A waveguide of width 3 with two bulges

x | 0 | 3 | 7 | 11 | 17 | 21 | 23 | 25
ceiling | 3 | 6 | 5 | 5 | 5 | 4 | 2 | 5
floor | 0 | 1 | 1 | 2 | 1 | 2 | 1 | 2

Two hard walls run straight between these heights, and level beyond them. Bound the eigenvalues λₙ of −∇² below the continuum.

Bounds are rounded outwards (lower ones down, upper ones up), and all levels with the potential V are rounded down. Gaps and percentages come from the printed numbers.

The continuum's edge is π²/9 = 1.096623. A cross-section of width w costs at least V = π²/w², so the lowest level of −f″ + Vf is a lower bound. Trial states f(x) times the local transverse ground state instead see W = V + (π²(a² + ab + b²)/3 + (a − b)²/4)/w², where a and b are the floor's and ceiling's slopes. So every level of −f″ + Wf is an upper bound (Born–Huang).

x | w | a, b | Ww²
0 to 3 | 3 to 5 | 1/3, 1 | 40π²/27 + 1/9 = 14.73
3 to 7 | 5 to 4 | 0, −1/4 | 49π²/48 + 1/64 = 10.09
7 to 11 | 4 to 3 | 1/4, 0 | 49π²/48 + 1/64 = 10.09
11 to 17 | 3 to 4 | −1/6, 0 | 109π²/108 + 1/144 = 9.968
17 to 21 | 4 to 2 | 1/4, −1/4 | 49π²/48 + 1/16 = 10.14
21 to 23 | 2 to 1 | −1/2, −1 | 19π²/12 + 1/16 = 15.69
23 to 25 | 1 to 3 | 1/2, 3/2 | 25π²/12 + 1/4 = 20.81

At the energy edge − κ², the solution that decays on the left starts with f′/f = κ. By Sturm, a level lies lower exactly if f has a node or ends with f′/f < −κ. In unit steps, integrate with each step's least V at κ = 0.75, and with its largest W at κ = 0.63. The integration carries unrounded values.

to x | w there | least V | f′/f | largest W | f′/f
1 | 11/3 | 0.734 | 0.550 | 1.637 | 0.911
2 | 13/3 | 0.526 | 0.349 | 1.096 | 0.698
3 | 5 | 0.395 | 0.149 | 0.785 | 0.465
4 | 19/4 | 0.395 | 0.002 | 0.447 | 0.125
5 | 9/2 | 0.437 | −0.098 | 0.498 | −0.080
6 | 17/4 | 0.487 | −0.161 | 0.559 | −0.249
7 | 4 | 0.546 | −0.177 | 0.631 | −0.429
8 | 15/4 | 0.617 | −0.117 | 0.718 | −0.718
9 | 7/2 | 0.702 | 0.047 | 0.824 | −1.933
10 | 13/4 | 0.806 | 0.284 | 0.955 | node
11 | 3 | 0.934 | 0.510 | 1.121 | –
12 | 19/6 | 0.984 | 0.625 | 1.108 | –
13 | 10/3 | 0.888 | 0.604 | 0.994 | –
14 | 7/2 | 0.806 | 0.549 | 0.897 | –
15 | 11/3 | 0.734 | 0.486 | 0.814 | –
16 | 23/6 | 0.672 | 0.422 | 0.741 | –
17 | 4 | 0.617 | 0.356 | 0.678 | –
18 | 7/2 | 0.617 | 0.324 | 0.828 | –
19 | 3 | 0.806 | 0.442 | 1.126 | –
20 | 5/2 | 1.097 | 0.668 | 1.622 | –
21 | 2 | 1.579 | 0.968 | 2.534 | –
22 | 3/2 | 2.467 | 1.360 | 6.973 | –
23 | 1 | 4.386 | 1.949 | 15.689 | –
24 | 2 | 2.467 | 1.420 | 20.812 | –
25 | 3 | 1.097 | 0.861 | 5.203 | –

The first ends above −0.75 with no node, so no level is below 0.5341. The second has a node, so λ₁ ≤ 0.6998. These and finer steps give these levels, where with V only the first is a bound:

step | levels with V | with W
1 | 0.5498, 0.7874, 0.8234, 1.0340 | 0.6886, 0.9091, 1.0253
1/4 | 0.5771, 0.8232, 0.8628, 1.0788 | 0.6529, 0.8643, 0.9714
1/32 | 0.5860, 0.8345, 0.8755, 1.09051 | 0.6436, 0.8524, 0.9570

Cutting off a lead 1.5 widths down with a Robin wall of coefficient κ leaves a tail that costs at least its threshold minus κ². So λₙ is at least the smaller of that and the cut region's n-th level, which finite elements bound by Lehmann–Goerisch. The same functions, with tails that decay at the rate κ, give upper bounds. Binding is the edge minus the upper bound.

n | κ | lower | upper | binding/edge | gap/binding
1 | 0.6844 | 0.628012 | 0.628013 | 42.7% | 0.00021%
2 | 0.4979 | 0.848588 | 0.848590 | 22.6% | 0.00081%
3 | 0.4011 | 0.935697 | 0.935699 | 14.7% | 0.0012%

Neumann cuts at x = 0 and 25 leave level 4 at or above 1.130, so exactly three levels lie below the edge. Of the binding energies of the first three, in steps of 1/32, V gives 109%, 106% and 137%, and W gives 97%, 98% and 87%. The stepped V also has one spurious level.